He₂³⁺ at a bond length of 1 in a spheroidal cavity and in an electric field: a lower bound from the local energy, built term by term

An electron moves around two fixed nuclei on the z axis: A, of charge 2, at z = −0.5, and B, of charge 2, at z = 0.5. Its distances are a from A and b from B. An electric field of −5 is parallel to z. A hard wall confines it to a + b ≤ 4. E is the ground-state energy. In atomic units, without the constant Coulomb energy between A and B,
  H = −∇²/2 + V, with V = −2/a − 2/b − 5z.
A large variational calculation gives E ≈ −6.83064 (computed). The task is to prove a lower bound without a basis set.

The configurations are |a − b| ≤ 1 ≤ a + b ≤ 4. Let c = (a² + b² − 1)/(2ab), the cosine of the angle between the directions to A and B. Also z = (a² − b²)/2. The lowest state is unique and has no nodes, so it is a function of a and b. With Δ = ∇²,
  |∇a|² = 1, |∇b|² = 1, ∇a·∇b = c, Δa = 2/a, Δb = 2/b.

The local energy of φ = exp(−S) is
  W = Hφ/φ = V + ΔS/2 − |∇S|²/2.
For any state ψ of this form, integration by parts gives ⟨ψ|H − W|ψ⟩ = ∫|∇ψ − ψ∇φ/φ|²/2 ≥ 0, so E ≥ inf W (Barta's inequality). Here S must be finite inside the region. It may have cusps, but no kink across a surface, which would add a delta function to W. W is concave in the coefficients of S, so optimizing them is a convex problem with one constraint for each configuration, and only a few constraints are active. Adding a multiple of f to S changes W at the rate Δf/2 − ∇S·∇f. It can raise the best bound by at most its coefficient times the sum of these rates, weighted by the active constraints' Lagrange multipliers. Limits are for ε → 0⁺. Where W diverges, the constraint is that its leading coefficient is not negative, and the rates are those of that coefficient. The rates use the printed coefficients. Multipliers and optimized values are only computed. The multipliers add up to 1, apart from those where W diverges, and negligible ones are left out. “Proved” means that W ≥ the bound, with its denominators cleared, was verified rigorously for all configurations by Bernstein subdivision. Proved bounds are rounded down, and the gaps and their percentages come from the bounds and E as printed.

Start with S = αa + βb + γ ln(4 − a − b), for which
  W = (α − 2)/a + (β − 2)/b − 5z − γ/(a(4 − a − b)) − γ/(b(4 − a − b)) − γ/(4 − a − b)² − γc/(4 − a − b)² − (α − γ/(4 − a − b))²/2 − (β − γ/(4 − a − b))²/2 − c(α − γ/(4 − a − b))(β − γ/(4 − a − b)).
With γ = −0.04, β = 2 and α = 2, E ≥ −17.4 is proved, which leaves a gap of 11 to the computed E.
At the optimum, the active constraints are:
  (1) a = 2.35, b = 1.35 (on the axis, on the side of B): multiplier 1
  (2) a = ε, b = 1 + ε (at A): εW → α − γ/3 − 2, multiplier 3.8
  (3) a = 1 + ε, b = ε (at B): εW → β − γ/3 − 2, multiplier 3.5
Constraint (1) lies on a = 1 + b, where
  W = (β − 2)/b − 5(1 + 2b)/2 + (α − 2)/(1 + b) − γ/((1 + b)(3 − 2b)) − γ/(b(3 − 2b)) − 2γ/(3 − 2b)² − (α + β − 2γ/(3 − 2b))²/2.

Each new term comes from a scan of simple ones, with constants sized from the variational wave function. Every candidate in turn is added, with all the coefficients roughly optimized, and one is picked by how much of the gap it closes, with a penalty for a long Δf. The other candidates shown are sampled afterwards, favouring those that gain, but leaving out any that beat it or nearly tie. Pairs of the candidates shown are tried too, though some may be skipped. A pair is kept only if it looks clearly better than those tried that include the term picked and have no tiny coefficient. The search also tries dropping a term that it added earlier, or changing any constant in it. These tries are reported only when they are adopted.

Round 1. About 50 candidates are tried for a term δf, including these:
  f = b²/(2 + b²), Δf = −4(b² − 6)/(2 + b²)³.
  f = ln(a² + b²), Δf = 4(1 + a² + b²)/(a² + b²)².
  f = (a − b)⁴, Δf = 8(a − b)³/a − 8(a − b)³/b + 24(1 − c)(a − b)².
  f = ln(9 − a − b), Δf = −2/(a(9 − a − b)) − 2/(b(9 − a − b)) − 2(1 + c)/(9 − a − b)².
  f = (a − b)², Δf = 12 − 4a/b − 4b/a − 4c.
  f = ab/(0.3 + ab), Δf = −30(3 − 9a² − 10ab − 9b² + 10a³b + 10ab³)/(ab(3 + 10ab)³).
  f = ln(5 + a²), Δf = 6/(5 + a²) − 4a²/(5 + a²)².
With all the coefficients optimized again:
  f | rates at (1), (2), (3) | weighted sum | best δ | bound
  b²/(2 + b²) | −1.4, 0, 0 | −1.4 | −3.7 | −13.5
  ln(a² + b²) | −4.0, 0, 0 | −4 | −1.1 | −13.3
  (a − b)⁴ | −1.3, −4, −4 | −31 | −0.43 | −11.1
  ln(9 − a − b) | 1.32, −0.125, −0.125 | 0.41 | 32 | −12.0
  (a − b)² | −0.63, −2, −2 | −15 | −0.70 | −10.1
  ab/(0.3 + ab) | −0.41, 3.3, 3.3 | 24 | 1.4 | −8.9
  ln(5 + a²) | −1.7, 0, 0 | −1.7 | −12 | −7.7
Keep ln(5 + a²), so that S = αa + βb + γ ln(4 − a − b) + δ ln(5 + a²).
With δ = −12, γ = −1, β = 1.9 and α = 3.04, E ≥ −7.71 is proved, which leaves a gap of 0.88.
At the optimum, the active constraints are:
  (1) a = 1.96, b = 0.96 (on the axis, on the side of B): multiplier 0.55
  (2) a = 0.98, b = 0.33 (on the side of B): multiplier 0.43
  (3) a = 0.24, b = 1.24 (on the axis, on the side of A): multiplier 0.02
  (4) a = 1.5 − ε, b = 2.5 − ε (at the wall, on the axis, on the side of A): ε²W → −γ²/2 − γ/2, multiplier 1.2
Constraint (3) lies on a = b − 1, where
  W = (β − 2)/b + 5(2b − 1)/2 − γ/(b(5 − 2b)) − γ/((5 − 2b)(b − 1)) − 2γ/(5 − 2b)² + 3δ/(6 − 2b + b²) − 2δ(b − 1)²/(6 − 2b + b²)² + (α − 2)/(b − 1) − (α + β − 2γ/(5 − 2b) + 2δ(b − 1)/(6 − 2b + b²))²/2.

Round 2. About 45 candidates are tried for a term ηf, including these:
  f = ln(3 + ab), Δf = −(3 − 9a² − 9b² − a³b − ab³)/(ab(3 + ab)²).
  f = ln(0.3 + ab), Δf = −10(3 − 9a² − 9b² − 10a³b − 10ab³)/(ab(3 + 10ab)²).
  f = ln(6 − a − b), Δf = −2/(a(6 − a − b)) − 2/(b(6 − a − b)) − 2(1 + c)/(6 − a − b)².
  f = a², Δf = 6.
With all the coefficients optimized again:
  f | rates at (1), (2), (3), (4) | weighted sum | best η | bound
  ln(3 + ab) | −0.34, 0.35, −0.23, 0 | −0.041 | −0.40 | −7.68
  ln(0.3 + ab) | −1.2, 0.68, −3.8, 0 | −0.44 | −0.12 | −7.64
  ln(6 − a − b) | 0.24, −0.50, 0.83, 0 | −0.066 | −0.84 | −7.67
  a² | −2.77, 3.57, 0.795, 0 | 0.028 | no gain (meaning under about 1% of what is left to gain)
Some of their pairs, including the one that looked best, as ηf + ζg:
  f | g | best η, ζ | bound
  ln(0.3 + ab) | ln(6 − a − b) | −0.11, −0.57 | −7.63
  ln(3 + ab) | a² | −0.39, 0.034 | −7.68
  ln(3 + ab) | ln(0.3 + ab) | 0.056, −0.12 | −7.64
  ln(6 − a − b) | a² | −7.3, −1.4 | −7.44
Keep ln(6 − a − b) and a², so that S = αa + βb + γ ln(4 − a − b) + δ ln(5 + a²) + η ln(6 − a − b) + ζa².
With ζ = −1.4, η = −8, δ = −2, γ = −0.63, β = 0.4 and α = 1.03, E ≥ −7.46 is proved, which leaves a gap of 0.63.
At the optimum, the active constraints are:
  (1) a = 1.94, b = 0.97 (on the side of B): multiplier 0.53
  (2) a = 0.98, b = 0.32 (on the side of B): multiplier 0.46
  (3) a = 1.41, b = 2.41 (on the axis, on the side of A): multiplier 0.01

Round 3. The term ln(5 + a²) now adds little, as the others alone can reach −7.45.
Drop it, so that S = αa + βb + γ ln(4 − a − b) + η ln(6 − a − b) + ζa².
With ζ = −1.5, η = −7, γ = −0.73, β = 0.7 and α = 0.58, E ≥ −7.47 is proved, which leaves a gap of 0.64.
At the optimum, the active constraints are:
  (1) a = 1.89, b = 0.96 (on the side of B): multiplier 0.65
  (2) a = 0.94, b = 0.28 (on the side of B): multiplier 0.34
  (3) a = 1.41, b = 2.41 (on the axis, on the side of A): multiplier 0.01

Round 4. About 40 candidates are tried for a term δf, including these:
  f = b²/(0.5 + b²), Δf = −4(2b² − 3)/(1 + 2b²)³.
  f = ln(0.2 + b), Δf = 2/(b(0.2 + b)) − 1/(0.2 + b)².
  f = ln(3 + ab).
  f = (a − b)²/(0.5 + (a − b)²), Δf = 4(1 − 9a² + 18ab − 9b² + 2a⁴ − 8a³b + 12a²b² − 8ab³ + 2b⁴)/(ab(1 + 2a² − 4ab + 2b²)³).
  f = a/(a + b), Δf = 2/(a(a + b)) − 2(2 + c)/(a + b)² − 2a/(b(a + b)²) + 4a(1 + c)/(a + b)³.
  f = 1/(a + b), Δf = −2/(ab(a + b)³).
  f = (a − b)⁶, Δf = 12(a − b)⁵/a − 12(a − b)⁵/b + 60(1 − c)(a − b)⁴.
With all the coefficients optimized again:
  f | rates at (1), (2), (3) | weighted sum | best δ | bound
  b²/(0.5 + b²) | −0.57, 1.6, −0.71 | 0.17 | 0.11 | −7.43
  ln(0.2 + b) | −0.69, 0.14, −4.4 | −0.44 | −0.064 | −7.43
  ln(3 + ab) | −0.25, 0.40, −6.6 | −0.093 | −0.88 | −7.38
  (a − b)²/(0.5 + (a − b)²) | −0.18, −0.57, −0.13 | −0.31 | −0.31 | −7.35
  a/(a + b) | 0.086, −0.033, −0.75 | 0.037 | no gain
  1/(a + b) | 0.30, −0.90, 1.6 | −0.095 | no gain
  (a − b)⁶ | −0.40, 6.6, −1.8 | 2.0 | 0.025 | −7.42
Keep (a − b)²/(0.5 + (a − b)²), so that S = αa + βb + γ ln(4 − a − b) + η ln(6 − a − b) + ζa² + δ(a − b)²/(0.5 + (a − b)²).
With δ = −0.3, ζ = −1.6, η = −9, γ = −0.57, β = 0.05 and α = 0.58, E ≥ −7.37 is proved, which leaves a gap of 0.54.
At the optimum, the active constraints are:
  (1) a = 1.89, b = 0.94 (on the side of B): multiplier 0.68
  (2) a = 0.95, b = 0.28 (on the side of B): multiplier 0.21
  (3) a = 0.7, b = 0.5 (on the side of B): multiplier 0.07
  (4) a = 1.4, b = 2.4 (on the axis, on the side of A): multiplier 0.02
  (5) a = 0.885, b = 0.115 (between A and B, on the side of B): multiplier 0.02

Round 5. About 40 candidates are tried for a term κf, including these:
  f = 1/(a² + b²), Δf = −4(2 − a² − b²)/(a² + b²)³.
  f = (a − b)².
  f = (a − b)⁶.
  f = ab/(a + b), Δf = −2(ab − a⁴ − a³b − ab³ − b⁴)/(ab(a + b)³).
  f = ln(3 + ab).
With all the coefficients optimized again:
  f | rates at (1), (2), (3), (4), (5) | weighted sum | best κ | bound
  1/(a² + b²) | 0.40, −2.1, −3.8, 1.3, −11 | −0.63 | −0.077 | −7.33
  (a − b)² | −0.66, 2.8, 3.7, −0.60, 0.63 | 0.40 | 0.12 | −7.31
  (a − b)⁶ | −1.1, 6.7, 0.070, −1.8, 18 | 0.99 | 0.011 | −7.35
  ab/(a + b) | −0.22, 0.26, −0.30, −5.0, 3.8 | −0.14 | −0.41 | −7.33
  ln(3 + ab) | −0.18, 0.44, 0.13, −5.7, 1.5 | −0.10 | −1.7 | −7.23
Keep ln(3 + ab), so that S = αa + βb + γ ln(4 − a − b) + η ln(6 − a − b) + ζa² + δ(a − b)²/(0.5 + (a − b)²) + κ ln(3 + ab).
With κ = −1.7, δ = −0.3, ζ = −1.54, η = −10.7, γ = −0.46, β = 0.144 and α = 0.36, E ≥ −7.26 is proved, which leaves a gap of 0.43.
The search went further, but those steps are left out, as each gained little or was not proved.

In all, S = 0.36a + 0.144b − 0.46 ln(4 − a − b) − 10.7 ln(6 − a − b) − 1.54a² − 0.3(a − b)²/(0.5 + (a − b)²) − 1.7 ln(3 + ab)
gives E ≥ −7.26. The gap is 4.1% of the first one. Optimized, all the terms give −7.23, and leaving out one that was added earlier would give:
  without ln(6 − a − b): −8.01
  without a²: −10.5
  without (a − b)²/(0.5 + (a − b)²): −7.38